Li²⁺ in a spherical cavity with a harmonic potential: Temple and Lehmann bounds

In atomic units, H = −½∇² − 3/r + 8r² acts in the 3D continuum region r < 1, with ψ = 0 at r = 1. Enclose E, the lowest level with ℓ = 0. Levels are counted within that sector.

Bounds, including intermediate ones, are rounded outwards (lower ones down, upper ones up). Gaps and percentages come from the printed numbers.

If E < ρ ≤ E₂, the second level, then (H − E)(H − ρ) ≥ 0. That gives Temple's E ≥ ⟨H⟩ − variance/(ρ − ⟨H⟩) whenever ⟨H⟩ < ρ. The term 8r² is at least 0. Removing the wall at r = 1 lowers every level, to the Coulomb level n = 2, so E₂ ≥ −3²/(2·2²) = −1.125. A share 0.48 of the kinetic energy holds −3/r above its level n = 1, −4.5/0.48. The other 0.52 sees the empty cavity, whose second level exceeds 19.73, so E₂ ≥ 0.52·19.73 − 4.5/0.48 = 0.8846. The tangent 3/r ≤ (1/8)/r² + 18 turns the empty cavity's Bessel order 1/2 into 0. That function's second positive zero exceeds 5.52, so E₂ ≥ 5.52²/2 − 18 ≥ −2.765. For a higher floor, a polynomial with one node whose local energy Hψ/ψ is proved to exceed 12.7 shows that E₂ does too. Rounding down, take ρ = 12.

Put r = x and write the radial function as f(x). On 0 < x < 1,
  Hf = [−x f″ − 2f′ − (6 − 16x³)f]/(2x).
The measure is x² dx, and f needs f(1) = 0. The first three basis functions are
  f₁ = 1 − x,  Hf₁ = −2/x + 3 + 8x² − 8x³
  f₂ = x − x²,  Hf₂ = −1/x + 3x + 8x³ − 8x⁴
  f₃ = x² − x³,  Hf₃ = −3 + 3x + 3x² + 8x⁴ − 8x⁵
i, j | ⟨fᵢ, fⱼ⟩ | ⟨fᵢ, Hfⱼ⟩ | ⟨Hfᵢ, Hfⱼ⟩
1, 1 | 1/30 | −1/140 | 79/63
1, 2 | 1/60 | 13/420 | 1433/1260
2, 2 | 1/105 | 61/1260 | 4342/3465
1, 3 | 1/105 | 2/63 | 12847/13860
2, 3 | 1/168 | 11/252 | 203/165
3, 3 | 1/252 | 163/3960 | 42137/30030

Alone, f₁ has ⟨H⟩ = −3/14 ≈ −0.214 and variance 37.57. Subtracting 37.57/12.21 ≈ 3.077 gives E ≥ −3.30.
The 2×2 secular equation 21ε² − 272ε − 690 = 0 has roots −2.1724 and 15.125 (rounded up), so E ≤ −2.1724. Lehmann's vector, which maximizes the Temple bound, is near
  f = 2f₁ − f₂ = 2 − 3x + x²,
  Hf = −3/x + 6 − 3x + 16x² − 24x³ + 8x⁴,
with ⟨H⟩ = −131/96 ≈ −1.365 and variance 20.71. Subtracting 20.71/13.37 ≈ 1.549 gives E ≥ −2.92.
The 3×3 secular equation 198ε³ − 10545ε² + 82092ε + 269840 = 0 has roots −2.4682, 12.890 and 42.836 (rounded up), so E ≤ −2.4682. Lehmann's vector is near
  f = 11f₁ − 20f₂ + 10f₃ = 11 − 31x + 30x² − 10x³,
  Hf = −2/x + 3 − 30x + 118x² − 248x³ + 240x⁴ − 80x⁵,
with ⟨H⟩ = −20489/8602 ≈ −2.3819 and variance 1.858. Subtracting 1.858/14.38 ≈ 0.1292 gives E ≥ −2.512.

More polynomials close the gap, which is given relative to Δ = E₂ − E ≈ 15.2:
functions | Ritz upper | Temple with Ritz's vector | Lehmann lower | gap/Δ | seconds
1 | −0.2 | −3.3 | −3.3 | 0.20 | 0.001
2 | −2.17 | −3.46 | −2.91 | 0.049 | 0.002
3 | −2.468 | −2.541 | −2.506 | 0.0025 | 0.003
4 | −2.47481 | −2.47688 | −2.47558 | 5.1e-5 | 0.004
6 | −2.474893 | −2.474951 | −2.474920 | 1.8e-6 | 0.007
8 | −2.474894017 | −2.474894046 | −2.474894029 | 7.9e-10 | 0.009

The lower bound that each floor gives, with three functions:
floor | ρ | Lehmann
free atom | −1.125 | −3.1544
shared kinetic energy | 0.8846 | −2.7392
inverse-square tangent | −2.765 | no bound
local energy | 12.7 | −2.4921
At ρ = 12, raising the lower bound from −2.506 to −2.474894029 closes 82% of the 3-function gap.

The sector's lowest level of H + g/r is concave in g, with slope ⟨1/r⟩. Local-energy bounds put it above −2.0903 at g = 0.1, above −2.8656 at g = −0.1 and below −2.4748 at g = 0. The two chords give 3.845 ≤ ⟨1/r⟩ ≤ 3.908.